The saturation field of the Kondo–Hubbard model on the chain of corner-sharing tetrahedra

Spin-½ electrons move on an infinite one-dimensional lattice with sites A, B and C in each cell. Each site i also has a localized spin ½, labelled i′. Each cell's bonds, with the far end's cell offset in brackets, are of three types:
  α: A–B, A–C, B–A(1), C–A(1)
  β: B–C
  γ: A–A(1)
Coordination numbers are 6 for A, and 3 for B and C.

  H = −Σ_bonds t T_ij + Σ_sites [U d_i + J_K S_i·S_i′],

with T_ij = Σ_σ (c†_iσ c_jσ + h.c.), n_i = n_i↑ + n_i↓, d_i = n_i↑ n_i↓ and S_i the spin at i. Here t = 1, U = 3 and J_K = 0.5. There is n = 1 electron per site. A field adds −ω times the total Sᶻ. What is the least ω = ω_c at which the state with all spins up is a ground state?

Bounds are rounded outwards (lower ones down, upper ones up), and Lanczos's values of Δ up; a tiny safety margin can shift even round values. Percentages come from the printed bounds.

A lower bound on ω_c. The polarized state cannot hop, and is an eigenstate of H with energy 0.125 per site. If one flipped spin changes H by Δ, a dilute gas of them wins for ω < −Δ. Apply S⁻_A, summed over the cells R with phase exp(ikR) at k = π. Lanczos's recursion from this state has the diagonal elements −0.25, 2815/1028, ≈2.7670, ≈2.7310, ≈2.7649 and squared couplings 16.0625, ≈16.471, ≈4.6851, ≈16.053. Numbers marked ≈ are rounded from exact fractions, which the later steps use. Two vectors give Δ ≤ −3.0331, and further ones −3.9916, −4.0993 and −4.1600.
A larger basis has every configuration, up to translation, that H reaches in a few steps from a flip within one site. With 144 of them, the lowest Δ is about −3.514 at k = 0, −3.544 at π/6, −3.637 at π/3, −3.792 at π/2, −3.979 at 2π/3, −4.132 at 5π/6 and −4.191 at π. At k = π the proved bounds are:
steps | configurations | ω_c is at least
1 | 18 | 3.4935
2 | 36 | 4.0402
3 | 54 | 4.1533
4 | 72 | 4.1807
6 | 108 | 4.1898
9 | 162 | 4.1905
Going on to 216 configurations adds nothing at this precision.
The flip can also fall apart. A hole at k = π changes H by at most −2.1250, and a distant down electron at k = 0 by at most −1.4972, so ω_c ≥ 3.6222, which is no better.

An upper bound. Spread the terms of one cell of H − ωSᶻ − μ Σ n_i over equivalent places in a cluster operator h, or in several (I, II, …). The whole is then a positive sum of symmetric copies of these, so if all spins up is lowest in each, it is an exact ground state. The table has the least ω for which this was proved, with each type of term's total shared equally and with the shares optimized. In equal sharing, each of several clusters counts once for every symmetric copy that it has per cell. The equivalent sites are B ~ C. Sites are named by position, so B1 is site B of cell 1.
row | sites | bonds | equal weights | optimized | excess over 4.1905 | seconds
(a) | B0 C0; A0 B0; A0 A1 | 1β; 1α; 1γ | 10.847 | 7.401 | 77% | 0.2
(b) | A0 B0 C0; A0 B0 A1 | 2α 1β; 2α 1γ | 6.401 | 5.089 | 21% | 0.5
(c) | A0 B0 C0 A1 | 4α 1β 1γ | 4.783 | 4.783 | 14% | 0.6

Row (a), with sites numbered from 1 as listed, has bonds β 12 in I, α 12 in II and γ 12 in III. At ω = 7.41 and μ = 1.5, take
  h on I = −T_12 + 0.335(S_1·S_1′ + S_2·S_2′)/2 − 0.006(d_1 + d_2)/2 + 0.003(n_1 + n_2)/2 − 4.18(Sᶻ_1 + Sᶻ_2)/2 − 4.966(Sᶻ_1′ + Sᶻ_2′)/2.
  h on II = −4 T_12 + 0.333 S_1·S_1′ + 0.665 S_2·S_2′ − 0.65 d_1 + 6.006 d_2 + 0.325 n_1 − 3.003 n_2 − 4.75 Sᶻ_1 − 4.939 Sᶻ_1′ − 10.64 Sᶻ_2 − 9.854 Sᶻ_2′.
  h on III = −T_12 + 0.167(S_1·S_1′ + S_2·S_2′)/2 + 3.65(d_1 + d_2)/2 − 1.825(n_1 + n_2)/2 − 2.66(Sᶻ_1 + Sᶻ_2)/2 − 2.471(Sᶻ_1′ + Sᶻ_2′)/2.
All spins up has −4.48625, −17.52 and −4.34875. With Sᶻ lower by ½, 1, 3/2, … the lowest levels exceed that by about 0.002, 0.003, 2.00, 2.48, 4.52, 4.97, 7.06, 9.15 on I; 0.004, 0.009, 4.91, 5.02, 13.47, 14.72, 23.55, 30.18 on II; 0.56, 0.001, 1.76, 1.23, 2.98, 2.47, 4.36, 5.13 on III. So ω_c ≤ 7.41. The table's 7.401 has a separate certificate, not shown, with less rounded coefficients.

Row (b) has bonds α 12 13, β 23 in I and α 12 23, γ 13 in II. At ω = 5.09 and μ = 0.674, take
  h on I = −0.496(T_12 + T_13)/2 − T_23 + 0.162 S_1·S_1′ + 0.653(S_2·S_2′ + S_3·S_3′)/2 − 0.009 d_1 + 1.079(d_2 + d_3)/2 + 0.095 n_1 − 0.147(n_2 + n_3)/2 − 0.388 Sᶻ_1 − 1.681 Sᶻ_1′ − 4.52(Sᶻ_2 + Sᶻ_3)/2 − 6.873(Sᶻ_2′ + Sᶻ_3′)/2.
  h on II = −3.504(T_12 + T_23)/2 − T_13 + 0.338(S_1·S_1′ + S_3·S_3′)/2 + 0.347 S_2·S_2′ + 3.009(d_1 + d_3)/2 + 4.921 d_2 − 0.769(n_1 + n_3)/2 − 1.201 n_2 − 4.702(Sᶻ_1 + Sᶻ_3)/2 − 3.409(Sᶻ_1′ + Sᶻ_3′)/2 − 5.66 Sᶻ_2 − 3.307 Sᶻ_2′.
All spins up has −6.57925 and −10.33775. The levels exceed that by about 0.0003, 0.001, 0.002, 0.58, 1.72, 2.34, 4.27, 5.74, 7.79, 9.21, 11.32, 13.46 on I; 0.26, 0.0003, 0.0002, 1.62, 1.72, 3.35, 3.44, 5.57, 6.68, 8.78, 13.65, 17.08 on II. So ω_c ≤ 5.09. The table's 5.089 has a separate certificate.

Row (c) has bonds α 12 13 24 34, β 23, γ 14. At ω = 4.79 and μ = −0.244, take
  h = −4(T_12 + T_13 + T_24 + T_34)/4 − T_23 − T_14 + 0.5(S_1·S_1′ + S_4·S_4′)/2 + (S_2·S_2′ + S_3·S_3′)/2 + 3(d_1 + d_4)/2 + 6(d_2 + d_3)/2 + 0.244(n_1 + n_4)/2 + 0.488(n_2 + n_3)/2 − 4.79(Sᶻ_1 + Sᶻ_4)/2 − 4.79(Sᶻ_1′ + Sᶻ_4′)/2 − 9.58(Sᶻ_2 + Sᶻ_3)/2 − 9.58(Sᶻ_2′ + Sᶻ_3′)/2.
All spins up has −13.263. The levels exceed that by about 0.01, 0.004, 0.006, 0.68, 2.43, 3.10, 4.85, 5.51, 8.15, 10.25, 12.88, 15.00, 17.62, 21.40, 24.98, 28.74. So ω_c ≤ 4.79. The table's 4.783 has a separate certificate.

Result: 4.1905 ≤ ω_c ≤ 4.783. So no larger complex can lie more than 0.5925 per flip below the best of the trial states. The upper bound comes from the separate certificate for row (c).